Spin conditions in density-matrix bounds: the 2-borylallyl radical (C₃H₆B) with B–C2 at 2.3 Å, (5e, 6o)

The model geometry is planar C2v, with these bond lengths in Å: C1–C2, C2–C3 1.39; B–C2 1.56; C1–H1, C3–H5 1.08; C1–H2, C3–H6 1.07; B–H3, B–H4 1.17. Angles: C1–C2–B 120°, H3–B–C2 120°, H1–C1–C2 122°, H2–C1–C2 121°. Dihedral: H1–C1–C2–B 180°. From there B–C2 is set to 2.3 Å, the pieces moving rigidly. H is the Coulomb Hamiltonian of 5 electrons in the 6 natural orbitals of a ²A₂ CASSCF/6-31G solution, with 12 inner orbitals (7 a₁, 5 b₂) kept full. This finite model is defined by its integrals in double precision, and its lower bounds say nothing about the continuum.

Orbitals (C2v labels; main atomic weights; outer means beyond the valence shells):
1 (a₁): σ(B–C2); C2 2p 41%, B 2p 34%
2 (b₁): π(C–C); C1/C3 2p 51%, C2 2p 48%
3 (a₂): nonbonding π; C1/C3 2p 99%
4 (b₁): π*(C–C); C2 2p 49%, C1/C3 2p 49%
5 (a₁): σ*(B–C2); B 2p 38%, C2 2p 30%, B 2s 16%
6 (b₁): partly outer C2 p

The determinant Φ with occupations |221000⟩ and unpaired spins up lies at −141.5391 hartree. E is H's lowest doublet eigenvalue, in millihartree (mEh) from there, and −E will be called the correlation energy. How much does each way of imposing the spin tighten the lower bound, and can the bounds order the doublet and the quartet of this H?

Energy bounds are rounded outwards (lower ones down, upper ones up). The gaps and percentages that follow come from the printed numbers.

⟨H⟩ is linear in the one- and two-electron density matrices (the moments), so its minimum under conditions that every state obeys is a lower bound, here certified in interval arithmetic. The minimizing moments are called the optimum. With annihilators a, occupations n = a†a and their total N, ⟨B†B⟩ ≥ 0 for any linear combination B of monomials aa (D), a†a† (Q) or a†a (G). For aaa (T1) or a†aa (T2), the three-electron terms cancel in ⟨B†B + BB†⟩ ≥ 0. T2′ is ⟨B†B + CC†⟩ ≥ 0, where C is of type a†aa and B adds single annihilators to it.

Full CI (49 ²A₂ functions) gives a state Ψ with the leading weights |221000⟩ 0.873, |211100⟩ 0.057, |021020⟩ 0.036, |201200⟩ 0.019, |111110⟩ 0.0055, |111011⟩ 0.0029 and occupations 1.911, 1.889, 1.000, 0.107, 0.089, 0.005. Ψ proves E ≤ −86.789 and is numerically exact, so a lower bound's gap to that is its own slack. The lowest quartet (⁴A₂, led by |121010⟩ 0.642, |211100⟩ 0.281) is at most 110.108 and the lowest sextet (⁶A₂, led by |111110⟩ 0.995, |111011⟩ 0.0027) is at most 311.2.

With only ⟨X(N − 5)⟩ = 0, for X = 1 or a†a, every spin is admitted. ⟨X(S_z − 1/2)⟩ = 0 admits every S ≥ 1/2. ⟨S²⟩ = 3/4 can also be put on spin-averaged moments. One can also fix ⟨S²⟩ together with any S_z of the doublet. In the top component, S_z = 1/2, which is Ψ's and has 3 ↑ and 2 ↓ electrons, ⟨S₋S₊⟩ = 3/4 − 1/2×3/2 = 0, so ⟨XS₊⟩ = 0 as well.

Lower bounds on E, with gaps over the correlation energy:
imposed | moments | DQG | DQG+T1 | DQG+T1+T2′ | seconds | ⟨S²⟩ at DQG
no spin | 135 | −98.07 (13%) | −89.96 (3.7%) | −87.132 (0.40%) | 0.04/0.09/0.3 | 0.55
S², averaged | 135 | −96.58 (11%) | −89.48 (3.1%) | −87.132 (0.40%) | 0.04/0.06/0.3 | 0.75
S_z = 1/2 alone | 314 | −91.14 (5.0%) | −87.997 (1.4%) | −86.935 (0.17%) | 0.1/0.3/1.3 | 0.75
S², S_z = 1/2, S₊ | 314 | −91.01 (4.9%) | −87.977 (1.4%) | −86.928 (0.16%) | 0.2/0.3/1.5 | 0.75

The top component closes 57% of the averaged DQG gap.

With S_z = 1/2 alone, the DQG optimum breaks ⟨XS₊⟩ = 0 for X = a†₃↓a₃↑.
term of XS₊ | Ψ | that optimum
a†₁↑a†₃↓a₃↑a₁↓ | −0.001 | 0.000
a†₂↑a†₃↓a₃↑a₂↓ | −0.019 | −0.020
n₃↓ − n₃↑n₃↓ | 0.041 | 0.045
a†₃↓a†₄↑a₄↓a₃↑ | −0.019 | −0.020
a†₃↓a†₅↑a₅↓a₃↑ | 0.000 | 0.001
a†₃↓a†₆↑a₆↓a₃↑ | −0.001 | 0.000
sum | 0.001 (0 before rounding) | 0.006

Even in the top component, the DQG optimum violates T1, for example on orbitals 1 [σ(B–C2)], 2 [π(C–C)], 4 [π*(C–C)] and 5 [σ*(B–C2)]. Take B₁ = a₂↓a₁↓a₁↑ and B₂ = a₅↓a₄↑a₁↓ (braces are anticommutators).
rounded mean of | Ψ | DQG
{B₁†, B₁} = n₁↑n₁↓n₂↓ + (1−n₁↑)(1−n₁↓)(1−n₂↓) = 1 − n₁↑ − n₁↓ − n₂↓ + n₁↑n₁↓ + n₁↑n₂↓ + n₁↓n₂↓ | 0.8858 | 0.8914
{B₂†, B₂} = n₁↓n₄↑n₅↓ + (1−n₁↓)(1−n₄↑)(1−n₅↓) | 0.0024 | 0.0000
{B₁†, B₂} = −[n₁↓ + (1−n₁↓)]a†₁↑a†₂↓a₅↓a₄↑ = −a†₁↑a†₂↓a₅↓a₄↑ | −0.0373 | −0.0444
In the last column B₂ has a mean square of about zero, which by Cauchy–Schwarz leaves no room for such a cross term. For B = B₁ + 13B₂, ⟨B†B + BB†⟩ = 0.8914 + 169×0.0000 − 26×0.0444 = −0.2630, against 0.3216 in Ψ. Alone, this 2×2 block gives E ≥ −90.93, closing 1.9% of the gap.

There too, the DQG optimum violates T2, for example on orbitals 1 [σ(B–C2)], 2 [π(C–C)], 4 [π*(C–C)] and 5 [σ*(B–C2)]. Take B₁ = a†₂↓a₅↓a₅↑ and B₂ = a†₄↑a₅↑a₁↑.
rounded mean of | Ψ | DQG
{B₁†, B₁} = (1−n₂↓)n₅↑n₅↓ + n₂↓(1−n₅↑)(1−n₅↓) = n₂↓ − n₂↓n₅↑ − n₂↓n₅↓ + n₅↑n₅↓ | 0.8862 | 0.8892
{B₂†, B₂} = n₁↑(1−n₄↑)n₅↑ + (1−n₁↑)n₄↑(1−n₅↑) | 0.0027 | −0.0003
{B₁†, B₂} = −[n₅↑ + (1−n₅↑)]a†₄↑a†₅↓a₂↓a₁↑ = −a†₄↑a†₅↓a₂↓a₁↑ | −0.0373 | −0.0444
The last column's −0.0003 for B₂ is already impossible, and the cross term makes it worse. For B = B₁ + 13B₂, ⟨B†B + BB†⟩ = 0.8892 − 169×0.0003 − 26×0.0444 = −0.3159, against 0.3727 in Ψ. Alone, this 2×2 block gives E ≥ −90.90, closing 2.6% of the gap.

With averaged moments, the DQG optimum violates T1, for example on orbitals 1 [σ(B–C2)], 3 [nonbonding π] and 5 [σ*(B–C2)]. For B = a₅↑a₃↓a₁↑, {B†, B} = n₁↑n₃↓n₅↑ + (1−n₁↑)(1−n₃↓)(1−n₅↑) = 1 − n₁↑ − n₃↓ − n₅↑ + n₁↑n₃↓ + n₁↑n₅↑ + n₃↓n₅↑ has the mean 0.002 in the averaged Ψ, but −0.016 in that optimum.

The quartet is bounded with averaged moments and ⟨S²⟩ = 15/4. With the top component's bounds and the two trial energies, that encloses its height above the doublet.
conditions | quartet ≥ | at least | at most
DQG | 47.5 | 47.5 − (−86.789) = 134.289 | 110.108 − (−91.01) = 201.118
DQG+T1 | 57.4 | 57.4 − (−86.789) = 144.189 | 110.108 − (−87.977) = 198.085
DQG+T1+T2′ | 59.8 | 59.8 − (−86.789) = 146.589 | 110.108 − (−86.928) = 197.036
DQG proves that the doublet is the lower of the two in these orbitals, and the last rung pins the splitting to a width of 50.447, or 26% of the trial energies' difference.